Moment hierarchy for the spin-1/2 Heisenberg model on the kagome lattice with bonds across the hexagons, J = (1, 1)

Spins 1/2 sit on the infinite kagome lattice with bonds across the hexagons. Its 2D cell has three sites (A1 to A3), and A2(0,1) is A2 shifted by (0,1) cells. Each cell's nine bonds form two symmetry classes:
class 1, J₁ = 1: A1–A2, A1–A2(0,1), A1–A3, A1–A3(−1,1), A2–A3, A2–A3(−1,0) (making a connected net)
class 2, J₂ = 1: A1–A1(1,0), A2–A2(1,−1), A3–A3(0,1) (diameters of the hexagons, making chains)
H = Σ J Sᵢ·Sⱼ counts each bond once, with ħ = 1. Bound the ground-state energy per site, e.

Bounds and proved ranges are rounded outwards (lower ends down, upper ends up), and a tiny safety margin can shift even round values. Gaps and percentages come from the printed numbers.

Let c₁, c₂ be the means of ⟨S·S⟩ over each class. Then e = 2c₁ + c₂. Squares give a first bound. Their four-spin terms cancel by S×S = iS, and an unbonded pair is given its extreme S·S.
Let S be A1's spin, and L₁ the sum over A2, A2(0,1), A3, A3(−1,1) and L₂ the sum over A1(1,0), A1(−1,0). For U = −3.5 S − 0.5 L₁ − 0.5 L₂ + iS×(0.9 L₁ + L₂) and V = 1.8 + S·(0.9 L₁ + L₂),
  0 ≤ U†·U + V² = 12.4275 + 11.33 S·L₁ + 12.1 S·L₂ + 0.8575 L₁² + 1.85 L₁·L₂ + L₂².
On average S·L₁ = 4c₁, S·L₂ = 2c₂, L₁² ≤ 5 + 4c₁, L₁·L₂ ≤ 2 and L₂² ≤ 2, so 48.75 c₁ + 24.2 c₂ ≥ −22.415.
Multiplying by 0.04103 gives e ≥ −0.91969 + R, with the remainder R = −0.00022 c₁ + 0.00708 c₂ (rounded away from zero). Since c₁ ≤ 1/4 and c₂ ≥ −3/4, R ≥ −0.00537. So e ≥ −0.9251.

Any state bounds e from above. These repeat a unit along the given cell vectors, perhaps with commuting or disjoint gates on top, so that interval arithmetic can evaluate them on the infinite lattice.
optimized unit | repeated by | e ≤
twelve unentangled spins | (2,0) (0,2) | −0.5 + 10⁻⁶
twelve spins with 36 commuting gates exp(−iθSᶻSᶻ), one a bond, in local axes | (2,0) (0,2) | −0.6291
one 12-site cluster | (2,0) (0,2) | −0.6013
one 12-site cluster joined by three 4-site gates | (2,0) (0,2) | −0.6415

The matrix ⟨P†Q⟩ over any list of operators is positive semidefinite in every state. A ground state averaged over symmetries keeps its energy, so entries can be equated under translations and 12 point operations, and many vanish or coincide by spin symmetries and time reversal. Optimizing over the remaining entries, or moments, is a semidefinite program, whose dual certificate is verified in interval arithmetic. The list is centred on A1, with 1 included, and reach is the sum of an operator's sites' distances from the centre, in bonds. For example, with A1, A2, A1(1,0) as sites 0 to 2, the matrix's real part, summed over components, includes
P \ Q | S₀ | S₁ | S₂ | iS₀×S₁ | iS₀×S₂
S₀ | 3/4 | c₁ | c₂ | −c₁ | −c₂
S₁ | c₁ | 3/4 | ⟨S₁·S₂⟩ | c₁ | 0
S₂ | c₂ | ⟨S₁·S₂⟩ | 3/4 | 0 | c₂
iS₀×S₁ | −c₁ | c₁ | 0 | 3/8 − (1/2)c₁ | (1/2)⟨S₁·S₂⟩
iS₀×S₂ | −c₂ | 0 | c₂ | (1/2)⟨S₁·S₂⟩ | 3/8 − (1/2)c₂

rung | operators added (how many) | moments | e ≥ | relative gap to −0.6415 | uncertified c₁, c₂ | seconds
1 | Sᵢ to reach 1 (7) | 6 | −1.5001 | 134% | −0.38, −0.75 | <0.1
2 | Sᵢ to reach 3 (53) | 47 | −1.5001 | 134% | −0.38, −0.75 | <0.1
3 | Sᵢ·Sⱼ on bonds to reach 3 (34) | 104 | −1.0302 | 61% | −0.25, −0.54 | <0.1
4 | Sᵢ×Sⱼ on bonds to reach 5 (100) | 470 | −0.7592 | 18% | −0.21, −0.35 | 0.5
5 | rank-2 SᵢSⱼ on bonds to reach 3 (34) | 470 | −0.7592 | 18% | −0.21, −0.35 | 0.6
6 | products of spins two steps apart to reach 2 (93) | 1252 | −0.7508 | 17% | −0.20, −0.34 | 2
7 | three-spin products to reach 2 (60) | 1398 | −0.7377 | 15% | −0.19, −0.36 | 3
8 | Sᵢ to reach 4 (99); Sᵢ·Sⱼ on bonds to reach 9 (356); Sᵢ×Sⱼ on bonds to reach 6 (116); rank-2 SᵢSⱼ on bonds to reach 6 (116); products of spins two steps apart to reach 3 (189); three-spin products to reach 4 (276) | 6694 | −0.7263 | 13% | −0.18, −0.36 | 120
Rank 2 is the symmetric traceless part of the tensor product, and pairs two steps apart get all three products. Three-spin products live on connected triples, as Sᵢ(Sⱼ·Sₖ) and Sᵢ·(Sⱼ×Sₖ). The levels of a two-arm star require 2c₂ ≥ −1, but rungs 1, 2 and 3 have −1.50, −1.50 and −1.08. Rung 4 has −0.70.

Starting from rung 7's −0.7377, each group of operators is either dropped or extended by one shell, and the extensions' gains were used to choose rung 8:
operators | e ≥ if dropped | next reach (how many) | moments | e ≥ if extended
Sᵢ | −0.7621 | 4 (99) | 1914 | −0.7360
Sᵢ·Sⱼ on bonds | −0.7377 | 4 (50) | 1465 | −0.7377
Sᵢ×Sⱼ on bonds | −0.7639 | 6 (116) | 1554 | −0.7374
rank-2 SᵢSⱼ on bonds | −0.7377 | 4 (50) | 1465 | −0.7377
products of spins two steps apart | −0.7429 | 3 (189) | 1889 | −0.7362
three-spin products | −0.7508 | 3 (164) | 1641 | −0.7326
Dropping Sᵢ×Sⱼ on bonds costs most, 0.0262 or 27% of that rung's gap. Of the extensions that were run, that of three-spin products gains most, 0.0051 or 5.3% of that rung's gap. Adding Sᵢ·Sⱼ on bonds gained 0.4699 at first, but none of that is lost by dropping them now.

Rung 8 raises the −0.9251 worked out above to −0.7263, with a separate certificate that isn't printed. So −0.7263 ≤ e ≤ −0.6415, which is 0.1415 to 0.2263 below the unentangled state's −0.5. Diagonalizing 18 sites with periods (3,−3) (1,1) gives an uncertified −0.6251, which the upper bound rules out for the infinite lattice. Minimizing and maximizing a mean under rung 7 and e ≤ −0.6415 bounds it too.
symmetry-averaged mean | rung 8, uncertified | best trial state | proved range
c₁ | −0.183 | −0.160 | −0.232 to −0.095
c₂ | −0.361 | −0.322 | −0.452 to −0.177
S·S on A1–A2(1,0) (2 steps) | 0.125 | not run | 0.032 to 0.216
S·S on A1–A1(0,1) (2 steps) | 0.001 | not run | −0.114 to 0.096
S·S on A1–A2(0,−1) (3 steps) | −0.096 | not run | −0.233 to 0.221
S·S on A1–A1(1,1) (3 steps) | 0.002 | not run | ≥ −0.250
S·S on A1–A1(0,2) (4 steps) | 0.180 | not run | not run

At other values of the spin S, rung 7 and a state with commuting gates, its repeating unit and angles chosen afresh for each row, give these bounds, beside the rung's uncertified means, all divided by S²:
S | e/S² ≥ | e/S² ≤ | relative gap | c₁ | c₂ | S·S on A1–A2(1,0)
1 | −2.4694 | −2.2483 | 9.8% | −0.64 | −1.19 | 0.51
3/2 | −2.3040 | −2.1633 | 6.5% | −0.59 | −1.12 | 0.51
2 | −2.2235 | −2.1216 | 4.8% | −0.57 | −1.09 | 0.51
5/2 | −2.1761 | −2.0968 | 3.8% | −0.55 | −1.07 | 0.50
3 | −2.1451 | −2.0804 | 3.1% | −0.54 | −1.06 | 0.50